A dilute three-dimensional Bose gas with three repulsive steps

Spinless bosons fill space, with ħ = mass = 1 and a pair potential v(r) that is 4 up to r = 0.2, 1 up to r = 0.9, 0.25 up to r = 1 and 0 beyond. We bound the ground-state energy per particle, e, in the thermodynamic limit, at the densities n = 0.00005, n = 10⁻⁷, n = 2×10⁻¹⁰ and n = 2×10⁻¹⁷.

Bounds on e are rounded outwards (lower ones down, upper ones up), and the gaps between them come from the printed numbers. Each k² is rounded down.

Solve ∇²f = vf outwards, with sinh(κr)/r and cosh(κr)/r, κ = √v: κ = 2 gives f′/f = 0.2639 at r = 0.2, κ = 1 gives f′/f = 0.2923 at r = 0.9 and κ = 0.5 gives f′/f = 0.2527523 at r = 1. Matching 1 − a/r gives the scattering length a = 0.2527523/1.2527523 = 0.2017576. Energies marked * are in units of the dilute limit, 2πna. The mean field would give e* ≤ 1.357.

Dyson's lemma. If −∇²f + vf = k²f has f > 0 and f′ ≥ 0 up to R, then integrating along rays in the other particles' Voronoi cells gives H ≥ k²X/2, where X counts the particles with a neighbour within R. The others form a packing, so their share is at most √2/(nR³) (Hales), and e ≥ k²(1 − share)/2.

From above, take such an f with f′(b) just above 0, scaled to 1 from b on. Its product over pairs has e = (n/2)∫g(v − ½∇²ln f) (Jackson–Feenberg). The bracket is nonnegative, and as f ≤ 1 the pair distribution obeys g ≤ f²/(1 − h)², with h = n∫(1 − f²). So e ≤ e₂/(1 − h)², where e₂ = (n/2)∫(f′² + vf²).

Quantity | n = 0.00005 | n = 10⁻⁷ | n = 2×10⁻¹⁰ | n = 2×10⁻¹⁷
na³ | 4.11×10⁻⁷ | 8.21×10⁻¹⁰ | 1.64×10⁻¹² | 1.64×10⁻¹⁹
R | 38 | 310 | 2600 | 550000
k² | 0.0000111 | 2.03×10⁻⁸ | 3.44×10⁻¹¹ | 3.63×10⁻¹⁸
packed share | 0.515 | 0.475 | 0.402 | 0.425
e* ≥ | 0.0424 | 0.0420 | 0.0405 | 0.0411
b | 15 | 100 | 800 | 200000
h | 0.00575 | 0.000508 | 0.0000650 | 4.06×10⁻⁷
e₂* | 1.01634 | 1.0024 | 1.0003 | 1.0000
e* ≤ | 1.0282 | 1.0035 | 1.0005 | 1.0001

Cells (Lieb–Yngvason). In Neumann cells of side ℓ, keep a share η of the kinetic energy, with gap Δ = ηπ²/(2ℓ²), and turn the rest into UX, with U = (1 − η)k²/2. In the constant state |0⟩ of p particles, let q be the chance that a pair is within R, and q₀ ≤ 1 its value without walls. Then ⟨X⟩ ≥ x = p(q/q₀)(1 − (1 − q₀)^(p−1)), and counting pairs gives ⟨X²⟩/⟨X⟩ ≤ w = min(p, p(p − 1)q[2 + (p − 2)(4q₀ + (p − 3)q)]/x). Since X ≥ X|0⟩⟨0|X/⟨X⟩, the cell's energy Eₚ is at least the smaller root of E² − (Δ + Uw)E + ΔUx, and E₁ = 0. If Eₚ ≥ μp − c up to a p at which Eₚ ≥ μp, superadditivity extends that to all p, and e ≥ μ − c/(nℓ³). The tables show a few p, and their x, w and Eₚ* use unrounded inputs.

n = 0.00005: ℓ = 39, R = 12, k² = 0.000361 and η = 0.27 give Δ* = 13.8, U* = 2.08 and q = 0.08405. Take μ* = 0.4544.
p | 2 | 7 | 11
x | 0.1681 | 2.613 | 5.515
w | 2.000 | 7.000 | 11.00
Eₚ* | 0.2728 | 2.954 | 5.000
Eₚ* − μ*p | −0.636 | −0.2268 | 0.0016
The worst of all p ≤ 11 is p = 2, so e* ≥ 0.4544 − 0.636/2.96595, which certifies 0.239.

n = 10⁻⁷: ℓ = 410, R = 72, k² = 0.00000162 and η = 0.22 give Δ* = 50.9, U* = 4.98 and q = 0.01847. Take μ* = 0.7967.
p | 2 | 3 | 6 | 13 | 19
x | 0.03693 | 0.1095 | 0.5294 | 2.547 | 5.233
w | 2.000 | 2.115 | 2.704 | 5.688 | 10.34
Eₚ* | 0.1543 | 0.4557 | 2.159 | 9.230 | 15.23
Eₚ* − μ*p | −1.4391 | −1.9344 | −2.6212 | −1.1271 | 0.0927
The worst of all p ≤ 19 is p = 6, so e* ≥ 0.7967 − 2.6212/6.8921, which certifies 0.416.

n = 2×10⁻¹⁰: ℓ = 4300, R = 510, k² = 4.56×10⁻⁹ and η = 0.13 give Δ* = 137, U* = 7.82 and q = 0.006093. Take μ* = 1.1399.
p | 2 | 8 | 16 | 31 | 45
x | 0.01219 | 0.3342 | 1.393 | 5.128 | 10.42
w | 2.000 | 2.400 | 3.675 | 8.573 | 16.45
Eₚ* | 0.085609 | 2.3338 | 9.5577 | 31.922 | 52.294
Eₚ* − μ*p | −2.194191 | −6.7854 | −8.6807 | −3.4149 | 0.9985
The worst of all p ≤ 45 is p = 16, so e* ≥ 1.1399 − 8.6807/15.9014, which certifies 0.593.

n = 2×10⁻¹⁷: ℓ = 1.7×10⁶, R = 70000, k² = 1.76×10⁻¹⁵ and η = 0.034 give Δ* = 2290, U* = 33.5 and q = 0.0002791. Take μ* = 1.708.
p | 2 | 48 | 97 | 251 | 405
x | 0.0005582 | 0.6254 | 2.563 | 16.89 | 43.07
w | 2.000 | 2.649 | 4.668 | 20.24 | 50.55
Eₚ* | 0.01818 | 20.36 | 83.27 | 532.2 | 1179
Eₚ* − μ*p | −3.39782 | −61.624 | −82.406 | 103.492 | 487.26
The worst of all p ≤ 405 is p = 97, so e* ≥ 1.708 − 82.406/98.26, which certifies 0.869.

Result | n = 0.00005 | n = 10⁻⁷ | n = 2×10⁻¹⁰ | n = 2×10⁻¹⁷
e* ≥, cells reoptimized for Temple's Ux(Δ − Uw)/(Δ − Ux) | 0.210 | 0.391 | 0.583 | 0.868
best gap/upper bound | 77% | 59% | 41% | 13%